A donor in a parabolic well and a perpendicular magnetic field

The confinement has ω_z = 0.25, and B = 3 lies along z. In effective atomic units and without spin, H = ½(p + A)² + 0.03125z² − 1/r, with A = (−1.5y, 1.5x, 0). Enclose E, the lowest level with L_z = m = 0 and odd parity under z → −z, in the 3D continuum.

Bounds, including intermediate ones, are rounded outwards (lower ones down, upper ones up). Gaps and percentages come from the printed numbers.

In this sector H = H₀ − 1/r with H₀ = ½p² + 1.125ρ² + 0.03125z², where ρ² = x² + y². Its transverse frequency is 1.5. Its spectrum in the sector starts at E₀ = 1.5 + 1.5·0.25 = 1.875.

Dropping the harmonic terms leaves the Coulomb level n = 2, so E ≥ −1/8. By the diamagnetic inequality in the half-space z > 0, 0.13(p + A)² − 1/r ≥ −0.125/0.26. The rest of H is at least 1.4325, so E ≥ 0.9517. Giving 0.165p² to the attraction puts its level n = 2 at −0.125/0.33. Then H₀ − 0.165p² starts at 1.875·√0.67 ≥ 1.5347. Together, E ≥ 1.1559. From above, the trial function r e^(−λr) with nℓ = 2p has ⟨H⟩ = 0.5λ² − 0.5λ + (225/64)/λ², and λ = 1.8 gives E ≤ 1.8051.

To prove E ≥ ε, show that H − ε has no negative eigenvalue. For a share t of the kinetic energy, write H − ε = [t(p² + λ²)/2 − 1/r] + W. The bracket is diagonal in the Sturmians, which are Coulomb functions with the common exponent λ and ⟨1/r⟩ = 1. Its entries are tλn − 1, with n = radial nodes + ℓ + 1, so only the first few are negative. If W ≥ 0, then W ≥ WP(PWP)⁻¹PW for any projector P (Aronszajn), and with P on a few Sturmians that leaves a finite matrix. For one function φ, with w = ⟨s, Wφ⟩ on each Sturmian s, the determinant changes sign, so that one negative eigenvalue is lifted, if ⟨φ, Wφ⟩ + Σw²/(tλn − 1) < 0. Sturmians left out of a table have w = 0.

Take t = 0.21, λ = 2 and ε = 1.246. Then H₀ − 0.105p² starts at 1.875·√0.79 ≥ 1.6665. That is at least ε + tλ²/2 = 1.666, so W ≥ 0. For the single Sturmian φ with nℓ = 2p,
  Wφ = [3.16/r − 3.246 + 1.125ρ² + 0.03125z²]φ.
The table has each operator's element between s and φ at λ = 1. By scaling, w is their sum with the weights −3.246/2 = −1.623, 1.125/2³ ≈ 0.14063 and 0.03125/2³ ≈ 0.0039063, plus 3.16 for s = φ.
s (nℓ) | overlap | ρ² | z² | w | tλn − 1 | w²/(tλn − 1)
2p | 2 | 6 | 9 | 0.7929 | −0.16 | −3.929
3p | −1 | −9 | −27/2 | 0.3046 | 0.26 | 0.3569
4p | 0 | 9√10/5 | 27√10/10 | 0.8338 | 0.68 | 1.022
4f | 0 | −12√10/5 | 12√10/5 | −1.038 | 0.68 | 1.584
5p | 0 | −3√5/5 | −9√5/10 | −0.1965 | 1.1 | 0.03510
5f | 0 | 6√5/5 | −6√5/5 | 0.3669 | 1.1 | 0.1224
The last column and ⟨φ, Wφ⟩ = 0.7929 add up to −0.016 < 0. That lifts the bracket's only negative entry, so E ≥ 1.246.

Now P takes all Sturmians with n ≤ N. The upper bound is Rayleigh–Ritz's in the same shells, with its own λ, and both are checked in interval arithmetic.
N | functions | λ | t | lower | upper | gap/binding | seconds, given λ
2 | 1 | 2.1 | 0.196 | 1.243 | 1.81 | 1.0 | 0.01
3 | 2 | 2.8 | 0.127 | 1.250 | 1.68 | 0.77 | 0.01
4 | 4 | 2.3 | 0.161 | 1.291 | 1.42 | 0.23 | 0.01
6 | 9 | 2.3 | 0.157 | 1.303 | 1.339 | 0.064 | 0.01
8 | 16 | 3 | 0.103 | 1.3118 | 1.3216 | 0.017 | 0.01
11 | 30 | 3 | 0.1027 | 1.31375 | 1.3151 | 0.0024 | 0.02
15 | 56 | 3 | 0.1026 | 1.313990 | 1.314085 | 1.7e-4 | 0.04
21 | 110 | 4 | 0.06265 | 1.3140398 | 1.31404241 | 4.7e-6 | 0.1
29 | 210 | 4 | 0.062 | 1.3140421224 | 1.3140421287 | 1.1e-8 | 0.08
λ and t are only roughly tuned in each row, so a row can do worse than an earlier bound. The binding energy obeys 0.5609578713 ≤ E₀ − E ≤ 0.5609578776, and relative gaps use its lower end. The earlier lower bounds fall short of the best upper one by 257% (free atom), 65% (diamagnetic inequality), 28% (shared kinetic energy) and 12% (one-function projection).

Keeping only the lowest angular momenta, at N = 15 and the same λ, with t searched afresh:
max ℓ | its weight in ψ at N = 29 (uncertified) | lower | upper
1 | 0.8035 | 1.258 | 1.65
3 | 0.1632 | 1.303 | 1.392
5 | 0.0278 | 1.3115 | 1.334
7 | 0.0046 | 1.31350 | 1.3186
9 | 7.5e-4 | 1.31395 | 1.31502

The best Ritz function's moments (uncertified), with the first trial's in brackets, are ⟨1/r⟩ ≈ 0.641 (0.900), ⟨ρ²⟩ ≈ 0.632 (0.926) and ⟨z²⟩ ≈ 3.41 (1.39).

Varying B:
B | E₀ | binding at least | at most
1.05 | 0.9 | 0.47619 | 0.47621
2.1 | 1.425 | 0.53252 | 0.53253
3 | 1.875 | 0.56095 | 0.56096
4.2 | 2.475 | 0.58688 | 0.58690

The sector's lowest level of H + gρ² is concave in g, and its slope is the mean ⟨ρ²⟩. So the chords between lower bounds at ±g and E ≤ 1.3140421287 enclose that mean.
g | lower at g | lower at −g | mean ≥ | ≤
0.3 | 1.4930103167 | 1.1108314823 | 0.596 | 0.678
0.03 | 1.3328777978 | 1.2949690259 | 0.6278 | 0.6358
0.003 | 1.3159362241 | 1.3121456469 | 0.63136 | 0.63217
The magnetic moment is −dE/dB = −0.75⟨ρ²⟩, so it lies between −0.47413 and −0.47352.